Two-sided bounds on the ionization energies of cyclopentanone

Cyclopentanone, C₅H₈O, has the SMILES O=C1CCCC1, whose order numbers its heavy atoms. The conformer taken has these (x, y, z) in Å and their images under (x, y) → (−x, −y): O1 (0, 0, 2.57), C2 (0, 0, 1.36), C3 (0.11, 1.24, 0.46), C4 (−0.24, 0.74, −0.95), H on C3 (−0.52, 2.05, 0.84), H on C3 (1.15, 1.59, 0.51), H on C4 (0.22, 1.33, −1.74), H on C4 (−1.33, 0.77, −1.10). Ĥ is the Coulomb Hamiltonian of 8 electrons (38 more are frozen) in 8 orbitals: 12a² 13a² 9b² 10b² of Hartree–Fock (RHF) in cc-pVDZ, and the span of their 4 most occupied MP2 natural virtuals. Its rounded integrals define a finite-basis problem, not the continuum one. Energies are in eV, with totals counted from E(RHF) = −268.884 Eh. The Fock levels are 12a −13.32, 13a −13.02 (45% on H), 9b −12.84 (48% on O1), 10b −10.63 (52% on O1), 11b 10.09 (60% on C2), 14a 14.53, 12b 15.75 and 13b 23.92. Percentages are uncertified weights of orbitals on atoms (all H together) and, below, of vectors in excitations i → a of the RHF determinant (only the largest are listed).

ψ is the lowest of 900 ¹A states (in C₂). Bound the vertical ionization energies I₁ ≤ I₂ ≤ …, counted within each symmetry, to ²B and ²A states of C₅H₈O⁺ in the same orbitals, with trial spaces of up to n + 1 holes and n particles (1h, 2h1p, …) and sharp floors under higher levels. Bounds are rounded outwards. Widths are taken from the printed bounds; other table entries, intermediate steps and diagnostics use unrounded values.

As exceptions, the intervals for I + ε and comparisons between bounds come from the printed numbers. In the tables, the Ritz value θ₁ is an upper bound, and so is rounded up.

A converged Temple bound fixes ψ's energy at −0.9822. Counted from there, Ritz values θ_j are upper bounds on I_j. Let W be the Gram matrix of their residuals, with W₁₁ = σ₁². Let β_m be level m + 1, rounded down after an untimed diagonalization and proved by a Cholesky factorization, so that I_(m+1) ≥ β_m. If θ_m < β_m, the eigenvalues of the m×m matrix θ_j δ_jk − W_jk/√((β_m − θ_j)(β_m − θ_k)) are lower bounds on I₁ to I_m (Lehmann; Temple for m = 1).

²B has 1182 states, beginning with 95% 10b hole, 96% 9b hole, 98% 10b² → 11b and 99% 9b 10b → 11b, and β₁ = 12.62, β₂ = 20.21 and β₃ = 21.18. The bare 10b hole has θ = 10.626 + 0.982, and 34% of its variance is from 2h1p terms; its largest part is 25% 9b² 10b → 11b². At 3h2p, θ₁ = 10.315, θ₂ = 12.647, W₁₁ = 1.481, W₂₂ = 1.536 and |W₁₂| = 0.01584. Temple gives I₁ ≥ 10.315 − 1.481/(12.62 − 10.315) ≈ 9.67. For m = 2 the diagonal is 10.315 − 1.481/9.895 = 10.17 and 12.647 − 1.536/7.563 = 12.44, and the coupling 0.01584/√(9.895×7.563) = 0.00183, so I₁ ≥ 10.16 and I₂ ≥ 12.44.
space | size | ms | θ₁ | σ₁ | I₁ ≥ (m = 1) | I₁ ≥ (m = 2) | I₁ ≥ (m = 3) | I₂ without β₁
1h | 2 | 2 | 11.61 | 6.49 | −29.96 | 6.71 | – | [7.49, 13.83]
2h1p | 34 | 2 | 10.94 | 4.88 | −3.15 | 8.36 | 4.74 | [10.12, 13.10]
3h2p | 206 | 3 | 10.32 | 1.22 | 9.67 | 10.16 | 9.14 | [12.44, 12.65]
4h3p | 591 | 19 | 10.296 | 0.591 | 10.144 | 10.259 | 10.263 | [12.600, 12.626]
5h4p | 973 | 77 | 10.2906 | 0.0958 | 10.2866 | 10.2896 | 10.2897 | [12.6223, 12.6235]
6h5p | 1147 | 130 | 10.2905 | 0.00879 | 10.2904 | 10.2904 | 10.2904 | [12.6233, 12.6234]
At 1h, m = 2 is 8.5 times as tight as Temple. At 3h2p, m = 3 is 1.8 times looser than Temple.

²A has 1170 states, beginning with 92% 13a hole, 93% 12a hole, 93% 13a 10b → 11b and 64% 13a 10b → 11b, and β₁ = 13.34, β₂ = 22.93 and β₃ = 23.51. The bare 13a hole has θ = 13.021 + 0.982, and 8.2% of its variance is from 2h1p terms; its largest part is 34% 13a 9b 10b → 11b 13b. At 3h2p, Temple gives I₁ ≥ 12.965 − 1.397²/(13.34 − 12.965) > 7.75.
space | size | ms | θ₁ | σ₁ | I₁ ≥ (m = 1) | I₁ ≥ (m = 2) | I₁ ≥ (m = 3) | I₂ without β₁
1h | 2 | 2 | 14.01 | 6.64 | – | 8.82 | – | [9.74, 14.31]
2h1p | 34 | 2 | 13.85 | 6.20 | – | 9.33 | – | [10.32, 14.14]
3h2p | 206 | 4 | 12.97 | 1.40 | 7.75 | 12.76 | −6.03 | [13.19, 13.37]
4h3p | 585 | 18 | 12.950 | 0.957 | 10.603 | 12.857 | 12.862 | [13.300, 13.349]
5h4p | 967 | 76 | 12.9389 | 0.119 | 12.9034 | 12.9374 | 12.9375 | [13.3421, 13.3427]
6h5p | 1137 | 130 | 12.9388 | 0.0624 | 12.9290 | 12.9383 | 12.9383 | [13.3425, 13.3427]
At 4h3p, m = 3 is 27 times as tight as Temple. At 3h2p, m = 3 is 3.6 times looser than Temple.

The best bounds, including those from β, compare with Koopmans' theorem (ε is the Fock level, as rounded) as follows, for the distinct tabulated levels enclosed to within 2 eV:
state | largest part | I | width/I | Koopmans' −ε | I + ε
1 ²B | 95% 10b hole | [10.2904, 10.2905] | 0.00097% | 10.63 | [−0.3396, −0.3395]
2 ²B | 96% 9b hole | [12.6233, 12.6234] | 0.00079% | 12.84 | [−0.2167, −0.2166]
1 ²A | 92% 13a hole | [12.9383, 12.9388] | 0.0039% | 13.02 | [−0.0817, −0.0812]
2 ²A | 93% 12a hole | [13.3425, 13.3427] | 0.0015% | 13.32 | [0.0225, 0.0227]